Which empty orbitals to use in a restricted T2′ condition

Example 1: ZnClF with its Zn–F bond stretched to 3.05 Å (singlet), in 6-31G

ZnClF, linear at the metal, with its Zn–F bond stretched from 1.76 to 3.05 Å. Its nuclei are fixed at these points, in Å:
Zn 0 0 −0.153
Cl 0 0 1.967
F 0 0 −3.203
We keep 26 electrons in 34 localized RHF/6-31G orbitals, and freeze 30 core electrons. Filled in Hartree–Fock: 1 = dxy(Zn), 2 = dx²−y²(Zn), 3 = dyz(Zn), 4 = dxz(Zn), 5 = dz²(Zn), 6 = σ(Zn–Cl), 7 = σ(Zn–F), 8 = sp(Cl), 9 = px(Cl), 10 = py(Cl), 11 = s(F), 12 = px(F), 13 = py(F). Empty: 14 = px(Zn), 15 = py(Zn), 16 = σ*(Zn–Cl), 17 = σ*(Zn–F). Outer (empty, and beyond the valence shells): 18–26 = s, px, py, pz, dxy, dyz, dz², dxz, dx²−y² on Zn; 27–30 = s, px, py, pz on Cl; 31–34 = s, px, py, pz on F.

H is the Hamiltonian in these orbitals, defined by its integrals rounded to doubles, and E₀ is its lowest singlet energy, in this finite basis and not the continuum. Energies are in millihartree, measured from the Hartree–Fock energy, rounded to −2336.30143 hartree. Hartree–Fock means the solution that our iterations reach, which need not be the lowest. Bounds are proved, rounding errors included, and other numbers are only computed. The bounds are rounded outwards, and the windows between them come from the printed numbers. A solve can stop short of its optimum, usually by under 0.1 millihartree, so two solves of the same program can differ slightly.

A lower bound L comes from a semidefinite program that writes H − L as a sum of squares, plus terms that vanish at this electron number and spin. The P, Q and G conditions supply the squares O†O in which O is a sum of terms a_p a_q (P), of terms a†_p a†_q (Q), or of terms a†_p a_q and a constant (G). The T2′ condition supplies (C + u)†(C + u) + (C + v)(C + v)†, whose three-body parts cancel. Here C is a sum of cubic terms a†_p a_q a_r, and u and v are sums of single annihilators. We use the doublet part of T2′, in which C has spin ½ and is a sum of terms E_pq a_r, where E_pq = a†_p↑ a_q↑ + a†_p↓ a_q↓. The dual program minimizes the energy over one- and two-electron density matrices that give the vanishing terms a zero mean and no allowed square a negative one. No real state need have these relaxed density matrices. A square's mean is a quadratic form in its coefficients, so each condition says that this form's matrix has no negative eigenvalue. To write it, we normal-order the terms with respect to Hartree–Fock, and count distinct products of spin-orbital operators as orthonormal.

An upper bound comes from a trial state, for which we try two or more choices of orbitals and starting point, suggested by a rough solve with T2′, and keep the most promising. Apart from the bound, we compute the state's second-order perturbation correction, from a random sample of its terms if there are too many to sum.

A selected-CI trial state of about 2 million determinants in localized orbitals gives E₀ ≤ −389.3, and second-order perturbation theory would lower its energy by 2.8. P, Q and G give E₀ ≥ −462.9, so the window between the bounds is 73.6 wide.

The whole T2′ matrix has rows for 34³ = 39304 index triples pqr. To keep it small, we allow only the triples with at least two indices among the 13 occupied orbitals and k of the 21 empty ones, with any u and v. Rotating the empty orbitals among themselves changes neither E₀ nor the bound from P, Q and G, but it does change this restricted bound. So we compare several ways to choose and order them. For each we list the first few by their main components, with their Fock energies and their occupations in the trial state, which has 0.481 electrons in all the empty orbitals. Then for each k we give the share of those electrons that the k orbitals hold, from their unrounded occupations, and the lowest and fifth-lowest eigenvalues of the restricted matrix at the relaxed density matrices of P, Q and G. These are in thousandths. A negative eigenvalue is a violation, and any above −0.05 is shown as 0.

Canonical orbitals diagonalize the spin-averaged Fock matrix, lowest first.
number | main components | Fock energy | occupation
1 | 0.79 σ*(Zn–Cl) + 0.59 σ*(Zn–F) | −73 | 0.278
2 | 0.97 px(Zn) | 21 | 0.011
3 | 0.97 py(Zn) | 21 | 0.011
4 | 0.66 σ*(Zn–F) − 0.54 outer s(Zn) − 0.36 σ*(Zn–Cl) | 117 | 0.024
5 | 0.83 outer s(Zn) − 0.34 σ*(Zn–Cl) − 0.33 outer pz(Zn) | 204 | 0.007
6 | 0.97 outer py(Zn) | 247 | 0.003
Restricted to the first k of these:
k | triples | share of the electrons | lowest eigenvalue | fifth | E₀ ≥ | gain
2 | 16200 | 60% | −19.2 | −12.0 | −417.8 | 45.1
5 | 21384 | 69% | −23.8 | −13.5 | −413.6 | 49.3
6 | 23104 | 69% | −25.0 | −13.8 | −412.9 | 50.0
9 | 28072 | 74% | −30.0 | −15.3 | −409.4 | 53.5
11 | 31104 | 79% | −30.5 | −15.5 | −407.5 | 55.4

Localized orbitals are those listed above, valence before outer, and then by falling occupation in the trial state.
number | main components | Fock energy | occupation
1 | σ*(Zn–F) | 98 | 0.186
2 | σ*(Zn–Cl) | 58 | 0.131
3 | py(Zn) | 36 | 0.013
4 | px(Zn) | 36 | 0.013
5 | outer px(F) | 1665 | 0.016
6 | outer py(F) | 1665 | 0.016
Restricted to the first k of these:
k | triples | share of the electrons | lowest eigenvalue | fifth | E₀ ≥ | gain
2 | 16200 | 66% | −20.2 | −12.5 | −416.4 | 46.5
5 | 21384 | 75% | −26.4 | −14.7 | −411.2 | 51.7
6 | 23104 | 78% | −26.6 | −15.3 | −409.8 | 53.1
9 | 28072 | 84% | −28.2 | −16.7 | −406.0 | 56.9
11 | 31104 | 88% | −29.3 | −17.0 | −404.2 | 58.7

Relaxed natural orbitals diagonalize the relaxed density matrix of P, Q and G, most occupied first.
number | main components | Fock energy | occupation
1 | 0.71 σ*(Zn–F) + 0.70 σ*(Zn–Cl) | −56 | 0.298
2 | 0.91 px(Zn) + 0.27 outer px(F) + 0.27 outer px(Cl) | 259 | 0.017
3 | 0.91 py(Zn) + 0.27 outer py(F) + 0.27 outer py(Cl) | 259 | 0.017
4 | 0.62 σ*(Zn–Cl) − 0.59 σ*(Zn–F) − 0.38 outer pz(F) | 535 | 0.026
5 | 0.93 outer py(F) − 0.26 outer py(Cl) | 1482 | 0.015
6 | 0.93 outer px(F) − 0.26 outer px(Cl) | 1482 | 0.015
Restricted to the first k of these:
k | triples | share of the electrons | lowest eigenvalue | fifth | E₀ ≥ | gain
2 | 16200 | 66% | −19.7 | −12.5 | −417.4 | 45.5
5 | 21384 | 78% | −27.0 | −15.3 | −410.9 | 52.0
6 | 23104 | 81% | −27.5 | −15.8 | −409.2 | 53.7
9 | 28072 | 87% | −30.0 | −17.5 | −403.7 | 59.2
11 | 31104 | 90% | −30.6 | −17.8 | −401.8 | 61.1

Excess orbitals diagonalize the relaxed density matrix of P, Q and G minus the trial state's, largest first.
number | main components | Fock energy | occupation
1 | 0.82 σ*(Zn–Cl) + 0.57 σ*(Zn–F) | −63 | 0.275
2 | 0.95 px(Zn) − 0.31 outer px(Zn) | 104 | 0.013
3 | 0.95 py(Zn) − 0.31 outer py(Zn) | 104 | 0.013
4 | 0.56 outer s(Cl) − 0.39 σ*(Zn–F) + 0.36 σ*(Zn–Cl) | 544 | 0.011
5 | 0.64 outer pz(Zn) − 0.48 outer s(F) + 0.39 outer s(Cl) | 841 | 0.008
6 | 0.72 outer s(F) + 0.45 outer pz(Zn) + 0.32 outer s(Zn) | 1205 | 0.014
Restricted to the first k of these:
k | triples | share of the electrons | lowest eigenvalue | fifth | E₀ ≥ | gain
2 | 16200 | 60% | −20.6 | −12.1 | −417.5 | 45.4
5 | 21384 | 67% | −27.2 | −14.3 | −411.6 | 51.3
6 | 23104 | 70% | −28.3 | −15.0 | −409.0 | 53.9
9 | 28072 | 79% | −29.2 | −17.1 | −404.5 | 58.4
11 | 31104 | 82% | −30.5 | −17.5 | −403.0 | 59.9

All triples give E₀ ≥ −398.5, a window of 9.2, which is a gain of 64.4. As shares of that gain:
k | share of the triples | best orbitals | worst
2 | 41% | localized, 72% | canonical, 70%
5 | 54% | relaxed natural, 81% | canonical, 77%
6 | 59% | excess, 84% | canonical, 78%
9 | 71% | relaxed natural, 92% | canonical, 83%
11 | 79% | relaxed natural, 95% | canonical, 86%

Example 2: ZnF(CN) (singlet), in 6-31G

The definitions and methods carry over from above, with every symbol now referring to this example.

ZnF(CN), linear at the metal. Its nuclei are fixed at these points, in Å:
Zn 0 0 0.328
F 0 0 2.088
C 0 0 −1.572
N 0 0 −2.742
We keep 28 electrons in 42 localized RHF/6-31G orbitals, and freeze 24 core electrons. Filled in Hartree–Fock: 1 = dxy(Zn), 2 = dx²−y²(Zn), 3 = dyz(Zn), 4 = dxz(Zn), 5 = dz²(Zn), 6 = σ(Zn–F), 7 = σ(Zn–C), 8 = sp(F), 9 = px(F), 10 = py(F), 11 = σ(C–N), 12 = πx(C–N), 13 = πy(C–N), 14 = sp(N). Empty: 15 = px(Zn), 16 = py(Zn), 17 = σ*(Zn–F), 18 = σ*(Zn–C), 19 = σ*(C–N), 20 = πx*(C–N), 21 = πy*(C–N). Outer (empty, and beyond the valence shells): 22–30 = s, px, py, pz, dxy, dyz, dz², dxz, dx²−y² on Zn; 31–34 = s, px, py, pz on F; 35–38 = s, px, py, pz on C; 39–42 = s, px, py, pz on N.

Energies are in millihartree, measured from the Hartree–Fock energy, rounded to −1969.22405 hartree.

A selected-CI trial state of about 2 million determinants in localized orbitals gives E₀ ≤ −526.8, and second-order perturbation theory would lower its energy by 8.2. P, Q and G give E₀ ≥ −645.9, so the window between the bounds is 119.1 wide.

The whole T2′ matrix has rows for 42³ = 74088 index triples pqr. To keep it small, we allow only the triples with all three indices among the 14 occupied orbitals and k of the 28 empty ones, with any u and v. Rotating the empty orbitals among themselves changes neither E₀ nor the bound from P, Q and G, but it does change this restricted bound. So we compare several ways to choose and order them. For each we list the first few by their main components, with their Fock energies and their occupations in the trial state, which has 0.372 electrons in all the empty orbitals.

Canonical orbitals diagonalize the spin-averaged Fock matrix, lowest first.
number | main components | Fock energy | occupation
1 | 0.91 px(Zn) + 0.30 πx*(C–N) + 0.27 outer px(Zn) | 47 | 0.019
2 | 0.91 py(Zn) + 0.30 πy*(C–N) + 0.27 outer py(Zn) | 47 | 0.019
3 | 0.67 σ*(Zn–F) + 0.56 σ*(Zn–C) + 0.45 outer s(Zn) | 53 | 0.022
4 | 0.56 outer pz(Zn) + 0.56 σ*(Zn–F) − 0.45 σ*(Zn–C) | 162 | 0.003
5 | 0.78 πx*(C–N) − 0.55 outer px(Zn) | 193 | 0.045
6 | 0.78 πy*(C–N) − 0.55 outer py(Zn) | 193 | 0.045
7 | 0.77 outer s(Zn) − 0.49 σ*(Zn–C) | 266 | 0.016
8 | 0.79 outer px(Zn) + 0.45 πx*(C–N) − 0.39 px(Zn) | 329 | 0.015
9 | 0.79 outer py(Zn) + 0.45 πy*(C–N) − 0.39 py(Zn) | 329 | 0.015
10 | 0.47 outer pz(Zn) − 0.47 σ*(C–N) + 0.38 outer pz(C) | 541 | 0.011
Restricted to the first k of these:
k | triples | share of the electrons | lowest eigenvalue | fifth | E₀ ≥ | gain
5 | 6859 | 29% | −15.6 | −7.4 | −643.0 | 2.9
10 | 13824 | 56% | −33.0 | −19.6 | −627.6 | 18.3
13 | 19683 | 63% | −40.9 | −23.8 | −618.4 | 27.5
18 | 32768 | 76% | −49.6 | −35.3 | −590.9 | 55.0
25 | 59319 | 95% | −55.2 | −38.3 | −562.0 | 83.9

Exchange orbitals diagonalize the exchange operator of the occupied orbitals that aren't frozen, largest first.
number | main components | Fock energy | occupation
1 | 0.63 outer pz(F) − 0.60 σ*(Zn–F) − 0.34 σ*(Zn–C) | 1100 | 0.031
2 | 0.89 πy*(C–N) − 0.41 outer dyz(Zn) | 699 | 0.064
3 | 0.89 πx*(C–N) − 0.41 outer dxz(Zn) | 699 | 0.064
4 | 0.85 outer dz²(Zn) − 0.39 σ*(C–N) − 0.26 σ*(Zn–C) | 2104 | 0.013
5 | 0.70 outer py(F) + 0.59 outer dyz(Zn) + 0.28 πy*(C–N) | 1563 | 0.022
6 | 0.70 outer px(F) + 0.59 outer dxz(Zn) + 0.28 πx*(C–N) | 1563 | 0.022
7 | 0.86 σ*(C–N) + 0.29 outer s(F) + 0.28 outer dz²(Zn) | 1330 | 0.019
8 | outer dx²−y²(Zn) | 2376 | 0.009
9 | outer dxy(Zn) | 2376 | 0.009
10 | 0.78 outer s(F) + 0.46 outer pz(F) | 1907 | 0.010
Restricted to the first k of these:
k | triples | share of the electrons | lowest eigenvalue | fifth | E₀ ≥ | gain
5 | 6859 | 52% | −18.3 | −11.3 | −640.4 | 5.5
10 | 13824 | 71% | −22.5 | −16.1 | −626.0 | 19.9
13 | 19683 | 83% | −27.4 | −22.1 | −601.5 | 44.4
18 | 32768 | 93% | −38.2 | −28.9 | −571.7 | 74.2
25 | 59319 | 99% | −56.2 | −38.1 | −543.9 | 102.0

Bare-core orbitals diagonalize the one-electron Hamiltonian in the field of just the nuclei and any frozen core, lowest first.
number | main components | Fock energy | occupation
1 | 0.93 outer dz²(Zn) − 0.29 σ*(Zn–C) | 2223 | 0.013
2 | 0.99 outer dxz(Zn) | 2345 | 0.010
3 | 0.99 outer dyz(Zn) | 2345 | 0.010
4 | outer dx²−y²(Zn) | 2376 | 0.009
5 | outer dxy(Zn) | 2376 | 0.009
6 | 0.72 σ*(Zn–F) − 0.43 outer pz(F) + 0.30 σ*(Zn–C) | 698 | 0.031
7 | 0.74 σ*(Zn–C) + 0.48 outer pz(Zn) | 733 | 0.017
8 | 0.76 px(Zn) − 0.49 outer px(Zn) + 0.41 outer px(F) | 491 | 0.017
9 | 0.76 py(Zn) − 0.49 outer py(Zn) + 0.41 outer py(F) | 491 | 0.017
10 | 0.94 πx*(C–N) − 0.30 outer px(C) | 490 | 0.066
Restricted to the first k of these:
k | triples | share of the electrons | lowest eigenvalue | fifth | E₀ ≥ | gain
5 | 6859 | 14% | −8.5 | −4.5 | −637.3 | 8.6
10 | 13824 | 53% | −25.1 | −14.6 | −618.7 | 27.2
13 | 19683 | 76% | −34.2 | −19.5 | −605.5 | 40.4
18 | 32768 | 88% | −43.3 | −26.0 | −576.8 | 69.1
25 | 59319 | 99% | −56.4 | −38.0 | −544.8 | 101.1

MP2 natural orbitals diagonalize the density matrix of MP2's double excitations, most occupied first.
number | main components | Fock energy | occupation
1 | 0.99 πy*(C–N) | 292 | 0.076
2 | 0.99 πx*(C–N) | 292 | 0.076
3 | 0.64 σ*(Zn–C) + 0.55 σ*(Zn–F) − 0.39 outer pz(F) | 517 | 0.039
4 | 0.91 σ*(C–N) | 1141 | 0.020
5 | 0.82 outer py(F) + 0.52 py(Zn) | 1208 | 0.020
6 | 0.82 outer px(F) + 0.52 px(Zn) | 1208 | 0.020
7 | 0.54 outer pz(F) + 0.53 σ*(Zn–C) − 0.46 outer dz²(Zn) | 1269 | 0.017
8 | outer dx²−y²(Zn) | 2376 | 0.009
9 | outer dxy(Zn) | 2376 | 0.009
10 | 0.94 outer dyz(Zn) | 2226 | 0.009
Restricted to the first k of these:
k | triples | share of the electrons | lowest eigenvalue | fifth | E₀ ≥ | gain
5 | 6859 | 62% | −27.2 | −22.7 | −632.8 | 13.1
10 | 13824 | 79% | −30.6 | −25.0 | −622.3 | 23.6
13 | 19683 | 87% | −33.3 | −28.0 | −605.8 | 40.1
18 | 32768 | 97% | −47.7 | −34.7 | −569.5 | 76.4
25 | 59319 | 100% | −57.7 | −38.9 | −543.1 | 102.8

Relaxed natural orbitals diagonalize the relaxed density matrix of P, Q and G, most occupied first.
number | main components | Fock energy | occupation
1 | 0.96 πx*(C–N) + 0.26 px(Zn) | 241 | 0.075
2 | 0.96 πy*(C–N) + 0.26 py(Zn) | 241 | 0.075
3 | 0.77 σ*(Zn–C) + 0.59 σ*(Zn–F) | 186 | 0.039
4 | 0.86 px(Zn) + 0.38 outer px(F) − 0.26 πx*(C–N) | 448 | 0.018
5 | 0.86 py(Zn) + 0.38 outer py(F) − 0.26 πy*(C–N) | 448 | 0.018
6 | 0.95 σ*(C–N) | 922 | 0.019
7 | 0.48 σ*(Zn–F) − 0.45 σ*(Zn–C) − 0.44 outer pz(F) | 893 | 0.016
8 | 0.57 outer s(N) − 0.48 outer pz(N) − 0.34 outer pz(C) | 1066 | 0.013
9 | 0.67 outer px(F) + 0.50 outer dxz(Zn) − 0.46 outer px(C) | 1346 | 0.011
10 | 0.67 outer py(F) + 0.50 outer dyz(Zn) − 0.46 outer py(C) | 1346 | 0.011
Restricted to the first k of these:
k | triples | share of the electrons | lowest eigenvalue | fifth | E₀ ≥ | gain
5 | 6859 | 60% | −29.2 | −20.8 | −633.3 | 12.6
10 | 13824 | 79% | −42.9 | −30.7 | −612.5 | 33.4
13 | 19683 | 85% | −46.9 | −33.6 | −599.8 | 46.1
18 | 32768 | 96% | −53.7 | −36.7 | −576.3 | 69.6
25 | 59319 | 100% | −58.3 | −39.1 | −546.3 | 99.6

All triples give E₀ ≥ −539.7, a window of 12.9, which is a gain of 106.2. As shares of that gain:
k | share of the triples | best orbitals | worst
5 | 9.3% | MP2 natural, 12% | canonical, 2.7%
10 | 19% | relaxed natural, 31% | canonical, 17%
13 | 27% | relaxed natural, 43% | canonical, 26%
18 | 44% | MP2 natural, 72% | canonical, 52%
25 | 80% | MP2 natural, 97% | canonical, 79%

Example 3: the molecule BeCl₂ (SMILES [Cl][Be][Cl]) with its Cl1–Be–Cl3 angle at 180°, in 6-31G

The definitions and methods carry over from above, with every symbol now referring to this example.

The molecule BeCl₂ (SMILES [Cl][Be][Cl], with its heavy atoms numbered from the left), with its Cl1–Be–Cl3 angle set to 180°. Its nuclei are fixed at these points, in Å:
Cl1 0 1.763 0
Be 0 0 0
Cl3 0 −1.763 0
We keep 16 electrons in 24 localized RHF/6-31G orbitals, and freeze 22 core electrons. Filled in Hartree–Fock: 1 = sp(Cl1), 2 = px(Cl1), 3 = pz(Cl1), 4 = σ(Cl1–Be), 5 = σ(Be–Cl3), 6 = sp(Cl3), 7 = px(Cl3), 8 = pz(Cl3). Empty: 9 = σ*(Cl1–Be–Cl3), 10 = px(Be), 11 = pz(Be), 12 = s(Be). Outer (empty, and beyond the valence shells): 13–16 = s, px, py, pz on Cl1; 17–20 = s, px, py, pz on Be; 21–24 = s, px, py, pz on Cl3.

Energies are in millihartree, measured from the Hartree–Fock energy, rounded to −933.71555 hartree.

A selected-CI trial state of about 2 million determinants in natural orbitals gives E₀ ≤ −119.1, and second-order perturbation theory would lower its energy by 0.16. P, Q and G give E₀ ≥ −149.7, so the window between the bounds is 30.6 wide.

The whole T2′ matrix has rows for 24³ = 13824 index triples pqr. To keep it small, we allow only the triples with all three indices among the 8 occupied orbitals and k of the 16 empty ones, with any u and v. Rotating the empty orbitals among themselves changes neither E₀ nor the bound from P, Q and G, but it does change this restricted bound. So we compare several ways to choose and order them. For each we list the first few by their main components, with their Fock energies and their occupations in the trial state, which has 0.138 electrons in all the empty orbitals.

Canonical orbitals diagonalize the spin-averaged Fock matrix, lowest first.
number | main components | Fock energy | occupation
1 | 0.92 s(Be) + 0.34 outer s(Be) | 110 | 0.013
2 | 0.97 pz(Be) | 112 | 0.018
3 | 0.97 px(Be) | 112 | 0.018
4 | 0.76 outer py(Be) − 0.62 σ*(Cl1–Be–Cl3) | 246 | 0.004
5 | 0.96 outer pz(Be) | 387 | 0.002
6 | 0.96 outer px(Be) | 387 | 0.002
Restricted to the first k of these:
k | triples | share of the electrons | lowest eigenvalue | fifth | E₀ ≥ | gain
3 | 1331 | 35% | −4.5 | −2.8 | −148.4 | 1.3
6 | 2744 | 41% | −6.0 | −4.4 | −147.3 | 2.4
8 | 4096 | 52% | −8.3 | −6.1 | −144.3 | 5.4
10 | 5832 | 66% | −9.9 | −7.3 | −141.5 | 8.2
14 | 10648 | 94% | −14.1 | −11.9 | −129.0 | 20.7

Localized orbitals are those listed above, valence before outer, and then by falling occupation in the trial state.
number | main components | Fock energy | occupation
1 | pz(Be) | 137 | 0.021
2 | px(Be) | 137 | 0.021
3 | s(Be) | 176 | 0.020
4 | σ*(Cl1–Be–Cl3) | 524 | 0.011
5 | outer px(Cl1) | 676 | 0.008
6 | outer pz(Cl1) | 676 | 0.008
Restricted to the first k of these:
k | triples | share of the electrons | lowest eigenvalue | fifth | E₀ ≥ | gain
3 | 1331 | 45% | −6.7 | −5.6 | −147.5 | 2.2
6 | 2744 | 65% | −8.6 | −7.9 | −144.0 | 5.7
8 | 4096 | 78% | −9.6 | −8.8 | −141.4 | 8.3
10 | 5832 | 86% | −10.8 | −10.2 | −136.9 | 12.8
14 | 10648 | 99% | −15.0 | −13.3 | −122.1 | 27.6

Bare-core orbitals diagonalize the one-electron Hamiltonian in the field of just the nuclei and any frozen core, lowest first.
number | main components | Fock energy | occupation
1 | 0.90 s(Be) − 0.32 outer s(Be) | 365 | 0.024
2 | 0.85 σ*(Cl1–Be–Cl3) + 0.45 outer py(Be) | 695 | 0.013
3 | 0.91 pz(Be) − 0.38 outer pz(Be) | 261 | 0.020
4 | 0.91 px(Be) − 0.38 outer px(Be) | 261 | 0.020
5 | 0.57 outer py(Be) + 0.49 outer s(Cl1) − 0.49 outer s(Cl3) | 673 | 0.006
6 | 0.59 outer s(Cl3) + 0.59 outer s(Cl1) + 0.51 outer s(Be) | 672 | 0.006
Restricted to the first k of these:
k | triples | share of the electrons | lowest eigenvalue | fifth | E₀ ≥ | gain
3 | 1331 | 41% | −4.9 | −3.4 | −148.0 | 1.7
6 | 2744 | 65% | −9.5 | −6.8 | −141.4 | 8.3
8 | 4096 | 80% | −10.8 | −8.2 | −138.1 | 11.6
10 | 5832 | 90% | −11.8 | −9.7 | −132.3 | 17.4
14 | 10648 | 99% | −15.2 | −12.6 | −121.7 | 28.0

The trial state's natural orbitals diagonalize its density matrix, most occupied first.
number | main components | Fock energy | occupation
1 | 0.91 s(Be) − 0.27 outer s(Be) | 332 | 0.024
2 | 0.93 pz(Be) + 0.26 outer pz(Cl3) + 0.26 outer pz(Cl1) | 273 | 0.024
3 | 0.93 px(Be) + 0.26 outer px(Cl3) + 0.26 outer px(Cl1) | 273 | 0.024
4 | 0.83 σ*(Cl1–Be–Cl3) + 0.46 outer py(Be) | 711 | 0.013
5 | 0.71 outer px(Cl1) − 0.71 outer px(Cl3) | 642 | 0.010
6 | 0.71 outer pz(Cl1) − 0.71 outer pz(Cl3) | 642 | 0.010
Restricted to the first k of these:
k | triples | share of the electrons | lowest eigenvalue | fifth | E₀ ≥ | gain
3 | 1331 | 51% | −6.3 | −5.0 | −147.9 | 1.8
6 | 2744 | 76% | −8.9 | −8.3 | −143.6 | 6.1
8 | 4096 | 88% | −10.5 | −10.2 | −136.9 | 12.8
10 | 5832 | 94% | −13.0 | −11.6 | −130.4 | 19.3
14 | 10648 | 100% | −15.9 | −13.4 | −121.3 | 28.4

All triples give E₀ ≥ −120.2, a window of 1.1, which is a gain of 29.5. As shares of that gain:
k | share of the triples | best orbitals | worst
3 | 9.6% | localized, 7.5% | canonical, 4.4%
6 | 20% | bare-core, 28% | canonical, 8.1%
8 | 30% | the trial state's natural, 43% | canonical, 18%
10 | 42% | the trial state's natural, 65% | canonical, 28%
14 | 77% | the trial state's natural, 96% | canonical, 70%

Example 4: F₂ at 2.45 Å (singlet), in cc-pVDZ

The definitions and methods carry over from above, with every symbol now referring to this example.

F₂, with its nuclei 2.45 Å apart along z. We keep 14 electrons in 26 localized RHF/cc-pVDZ orbitals, and freeze 4 core electrons. Filled in Hartree–Fock: 1 = s(F1), 2 = px(F1), 3 = py(F1), 4 = σ(F1–F2), 5 = s(F2), 6 = px(F2), 7 = py(F2). Empty: 8 = σ*(F1–F2). Outer (empty, and beyond the valence shells): 9–17 = s, px, py, pz, dxy, dyz, dz², dxz, dx²−y² on F1; 18–26 = s, px, py, pz, dxy, dyz, dz², dxz, dx²−y² on F2.

Energies are in millihartree, measured from the Hartree–Fock energy, rounded to −198.46668 hartree.

A selected-CI trial state of about 500,000 determinants in atom-centred orbitals gives E₀ ≤ −590.9, and second-order perturbation theory would lower its energy by 0.33. P, Q and G give E₀ ≥ −706.3, so the window between the bounds is 115.4 wide.

The whole T2′ matrix has rows for 26³ = 17576 index triples pqr. To keep it small, we allow only the triples with all three indices among the 7 occupied orbitals and k of the 19 empty ones, with any u and v. Rotating the empty orbitals among themselves changes neither E₀ nor the bound from P, Q and G, but it does change this restricted bound. So we compare several ways to choose and order them. For each we list the first few by their main components, with their Fock energies and their occupations in the trial state, which has 0.920 electrons in all the empty orbitals.

Canonical orbitals diagonalize the spin-averaged Fock matrix, lowest first.
number | main components | Fock energy | occupation
1 | σ*(F1–F2) | −218 | 0.793
2 | 0.69 outer pz(F1) − 0.69 outer pz(F2) | 1257 | 0.017
3 | 0.71 outer px(F1) + 0.71 outer px(F2) | 1330 | 0.014
4 | 0.71 outer py(F1) + 0.71 outer py(F2) | 1330 | 0.014
5 | 0.71 outer px(F2) − 0.71 outer px(F1) | 1412 | 0.013
6 | 0.71 outer py(F2) − 0.71 outer py(F1) | 1412 | 0.013
Restricted to the first k of these:
k | triples | share of the electrons | lowest eigenvalue | fifth | E₀ ≥ | gain
4 | 1331 | 91% | −6.1 | −3.5 | −704.6 | 1.7
6 | 2197 | 94% | −8.0 | −4.5 | −701.7 | 4.6
9 | 4096 | 97% | −10.8 | −7.4 | −681.7 | 24.6
12 | 6859 | 98% | −11.6 | −8.0 | −675.2 | 31.1
16 | 12167 | 99% | −14.3 | −9.1 | −646.6 | 59.7

Exchange orbitals diagonalize the exchange operator of the occupied orbitals that aren't frozen, largest first.
number | main components | Fock energy | occupation
1 | 0.95 σ*(F1–F2) | 10 | 0.739
2 | 0.71 outer dx²−y²(F2) − 0.71 outer dx²−y²(F1) | 3910 | 0.003
3 | 0.71 outer dxy(F2) − 0.71 outer dxy(F1) | 3910 | 0.003
4 | 0.71 outer dxy(F1) + 0.71 outer dxy(F2) | 3910 | 0.003
5 | 0.71 outer dx²−y²(F1) + 0.71 outer dx²−y²(F2) | 3910 | 0.003
6 | 0.71 outer dyz(F2) − 0.71 outer dyz(F1) | 3877 | 0.003
Restricted to the first k of these:
k | triples | share of the electrons | lowest eigenvalue | fifth | E₀ ≥ | gain
4 | 1331 | 81% | −3.0 | −2.3 | −704.8 | 1.5
6 | 2197 | 82% | −3.9 | −2.4 | −700.7 | 5.6
9 | 4096 | 83% | −5.9 | −2.5 | −685.3 | 21.0
12 | 6859 | 85% | −8.0 | −2.6 | −666.7 | 39.6
16 | 12167 | 91% | −11.0 | −3.8 | −648.2 | 58.1

MP2 natural orbitals diagonalize the density matrix of MP2's double excitations, most occupied first.
number | main components | Fock energy | occupation
1 | σ*(F1–F2) | −202 | 0.798
2 | 0.71 outer py(F2) + 0.71 outer py(F1) | 1331 | 0.014
3 | 0.71 outer px(F2) + 0.71 outer px(F1) | 1331 | 0.014
4 | 0.71 outer py(F1) − 0.71 outer py(F2) | 1413 | 0.013
5 | 0.71 outer px(F1) − 0.71 outer px(F2) | 1413 | 0.013
6 | 0.56 outer s(F2) + 0.56 outer s(F1) − 0.43 outer pz(F2) | 1431 | 0.013
Restricted to the first k of these:
k | triples | share of the electrons | lowest eigenvalue | fifth | E₀ ≥ | gain
4 | 1331 | 91% | −4.6 | −2.6 | −704.8 | 1.5
6 | 2197 | 94% | −7.5 | −4.0 | −701.9 | 4.4
9 | 4096 | 97% | −10.8 | −7.4 | −682.3 | 24.0
12 | 6859 | 98% | −11.6 | −7.9 | −675.6 | 30.7
16 | 12167 | 99% | −13.9 | −8.5 | −652.8 | 53.5

The trial state's natural orbitals diagonalize its density matrix, most occupied first.
number | main components | Fock energy | occupation
1 | σ*(F1–F2) | −206 | 0.798
2 | 0.69 outer pz(F1) − 0.69 outer pz(F2) | 1260 | 0.017
3 | 0.71 outer px(F1) + 0.71 outer px(F2) | 1330 | 0.014
4 | 0.71 outer py(F2) + 0.71 outer py(F1) | 1330 | 0.014
5 | 0.71 outer px(F2) − 0.71 outer px(F1) | 1412 | 0.013
6 | 0.71 outer py(F1) − 0.71 outer py(F2) | 1412 | 0.013
Restricted to the first k of these:
k | triples | share of the electrons | lowest eigenvalue | fifth | E₀ ≥ | gain
4 | 1331 | 92% | −6.3 | −3.6 | −704.3 | 2.0
6 | 2197 | 95% | −8.1 | −4.8 | −701.3 | 5.0
9 | 4096 | 97% | −10.8 | −7.4 | −681.9 | 24.4
12 | 6859 | 98% | −11.6 | −8.0 | −675.2 | 31.1
16 | 12167 | 99% | −14.3 | −9.1 | −646.6 | 59.7

All triples give E₀ ≥ −600.5, a window of 9.6, which is a gain of 105.8. As shares of that gain:
k | share of the triples | best orbitals | worst
4 | 7.6% | the trial state's natural, 1.9% | exchange and MP2 natural, 1.4%
6 | 12% | exchange, 5.3% | MP2 natural, 4.2%
9 | 23% | canonical, 23% | exchange, 20%
12 | 39% | exchange, 37% | MP2 natural, 29%
16 | 69% | canonical and the trial state's natural, 56% | MP2 natural, 51%